Order of two Bloch levels at k = (0, 1/2, 0) in a monoclinic lattice with space group Pc

A particle in the infinite continuum has H = −∇² + V, with

V = −0.3 C₁ + 0.3 C₂ + 0.3 C₃ − 0.2 C₄
C₁ = cos x
C₂ = sin x
C₃ = sin x cos y
C₄ = sin y sin z

The coordinates are the phases bᵢ·r of the cell's reciprocal basis, so ∇² = ∂x² + 0.5∂x∂z + 0.75∂y² + 2∂z², with energies in units of ħ²b₁²/2m. Reciprocal vectors G = (h, j, l) have integer entries, and |G|² = h² + 0.5hl + 0.75j² + 2l².

At Bloch vector k = (0, 1/2, 0), sector A is odd under (x, y, z) → (x, −y, z + π). Sector B is even under (x, −y, z + π). Bound their lowest levels, E_A and E_B, and Δ = E_B − E_A.

Bounds are rounded outwards (lower ones down, upper ones up), and each term in a sum's upper bound is rounded up. Percentages and bounds on Δ come from the printed numbers.

Term by term V ≥ −(0.3×1 + 0.3×1 + 0.3×1 + 0.2×1) = −1.1, and subdividing the cell proves V ≥ v = −0.738.

Sector A has symmetrized waves of kinetic energy 0.1875, 1.1875, 1.1875, …, of which six are needed.

function | kinetic energy t | mean square
f₁ = sin(y/2) | 0.1875 | 1/2
f₂ = sin x sin(y/2) | 1.1875 | 1/4
f₃ = cos x sin(y/2) | 1.1875 | 1/4
f₄ = cos(y/2) sin z | 2.1875 | 1/4
f₅ = sin x sin(3y/2) | 2.6875 | 1/4
f₆ = cos(3y/2) sin z | 3.6875 | 1/4

C₁f₁ = f₃
C₂f₁ = f₂
C₃f₁ = −(1/2) f₂ + (1/2) f₅
C₄f₁ = (1/2) f₄ − (1/2) f₆
Vf₁ = 0.15 f₂ − 0.3 f₃ − 0.1 f₄ + 0.15 f₅ + 0.1 f₆

So f₁ has energy θ = 0.1875, and squared couplings (after normalization) w₂ = 0.15²/2 = 0.01125, w₃ = 0.3²/2 = 0.045, w₄ = 0.1²/2 = 0.005, w₅ = 0.15²/2 = 0.01125 and w₆ = 0.1²/2 = 0.005. Orthogonal to f₁, H ≥ t + v ≥ 1.1875 − 0.738 = 0.4495. By the Schur complement, any E below 0.4495 with Σ w/(t + v − E) ≤ θ − E is a lower bound. At E = 0.03 the sum is 0.05625/0.4195 + 0.005/1.4195 + 0.01125/1.9195 + 0.005/2.9195 ≤ 0.135 + 0.004 + 0.006 + 0.002 = 0.147, and θ − E = 0.1575, so E_A ≥ 0.03. Temple's inequality, with variance Σw = 0.0775 and the second level at least 0.4495, gives 0.1875 − 0.0775/0.262 ≥ −0.11. V averages 0 in f₃, so f₁ + u f₃ has energy (0.1875 − 0.3 u + 0.59375 u²)/(1 + 0.5 u²), and u = 0.29 gives E_A ≤ 0.15.

Sector B starts at t = 0.1875, 1.1875, 1.1875, …, of which six are needed.

function | t | mean square
g₁ = cos(y/2) | 0.1875 | 1/2
g₂ = cos x cos(y/2) | 1.1875 | 1/4
g₃ = sin x cos(y/2) | 1.1875 | 1/4
g₄ = sin(y/2) sin z | 2.1875 | 1/4
g₅ = sin x cos(3y/2) | 2.6875 | 1/4
g₆ = sin(3y/2) sin z | 3.6875 | 1/4

C₁g₁ = g₂
C₂g₁ = g₃
C₃g₁ = (1/2) g₃ + (1/2) g₅
C₄g₁ = (1/2) g₄ + (1/2) g₆
Vg₁ = −0.3 g₂ + 0.45 g₃ − 0.1 g₄ + 0.15 g₅ − 0.1 g₆

Here θ = 0.1875, and w₂ = 0.3²/2 = 0.045, w₃ = 0.45²/2 = 0.10125, w₄ = 0.1²/2 = 0.005, w₅ = 0.15²/2 = 0.01125 and w₆ = 0.1²/2 = 0.005. E must stay below 1.1875 − 0.738 = 0.4495. At E = −0.1 the sum is 0.14625/0.5495 + 0.005/1.5495 + 0.01125/2.0495 + 0.005/3.0495 ≤ 0.267 + 0.004 + 0.006 + 0.002 = 0.279, and θ − E = 0.2875, so E_B ≥ −0.1. Temple's inequality, with variance Σw = 0.1675, gives 0.1875 − 0.1675/0.262 ≥ −0.46. V averages 0 in g₃, so g₁ + u g₃ has energy (0.1875 + 0.45 u + 0.59375 u²)/(1 + 0.5 u²), and u = −0.41 gives E_B ≤ 0.10.

So far −0.25 ≤ Δ ≤ 0.07, which leaves the order open. Now let P project on a sector's n functions of least kinetic energy, listed above or not. Ritz's upper bound ignores the rest. Schur's lower bound keeps the couplings to them, but lowers V to −0.738 among them. Aronszajn's lowers W = V + 0.738 ≥ 0 to WP(PWP)⁻¹PW, and also bounds the second level, which Temple's inequality needs.

sector | n | Ritz (upper) | Schur | Aronszajn | Temple | (upper − best lower)/splitting | time
A | 1 | 0.19 | 0.03 | 0.05 | −0.11 | 180% | 4 ms
A | 3 | 0.135 | 0.122 | 0.122 | 0.105 | 17% | 4 ms
A | 10 | 0.1272 | 0.1247 | 0.1247 | 0.1200 | 3.2% | 4 ms
A | 23 | 0.12532 | 0.12517 | 0.12517 | 0.12463 | 0.19% | 7 ms
A | 56 | 0.12519049 | 0.12519006 | 0.12519006 | 0.12518623 | 0.00055% | 12 ms
B | 1 | 0.19 | −0.10 | −0.04 | −0.46 | 296% | 5 ms
B | 3 | 0.059 | 0.044 | 0.045 | 0.024 | 18% | 4 ms
B | 10 | 0.0513 | 0.0468 | 0.0470 | 0.0380 | 5.5% | 5 ms
B | 23 | 0.04776 | 0.04752 | 0.04752 | 0.04669 | 0.31% | 5 ms
B | 56 | 0.0475527 | 0.0475516 | 0.0475516 | 0.0475433 | 0.0014% | 12 ms

Hence −0.07763889 ≤ Δ ≤ −0.07763736, and B is lower. Among all the levels at this k (uncertified), E_A is band 2 and E_B is band 1.

First-order perturbation theory gives Δ = 0, missing the splitting. Second order gives 0.1875 − 0.05625/1 − 0.005/2 − 0.01125/2.5 − 0.005/3.5 ≈ 0.1228 for A, which is provably too low, by about 3.1% of |Δ|. For B it gives 0.1875 − 0.14625/1 − 0.005/2 − 0.01125/2.5 − 0.005/3.5 ≈ 0.0328, which is provably too low, by about 19% of |Δ|.

Against E_A ≈ 0.125190, at n = 10 the Ritz value, 0.127135, is 0.001945 too high and the Schur bound, 0.124745, is 0.000445 too low. The omitted part of the state has mean kinetic energy 3.9 and mean potential −0.08 (uncertified), where the bound assumes −0.738. Giving every omitted function the least of their kinetic energies, 3.6875, makes the Schur bound 0.124558, which multiplies its error by 1.4. Using the floor −1.1 instead makes the Schur bound 0.124414, which multiplies its error by 1.7.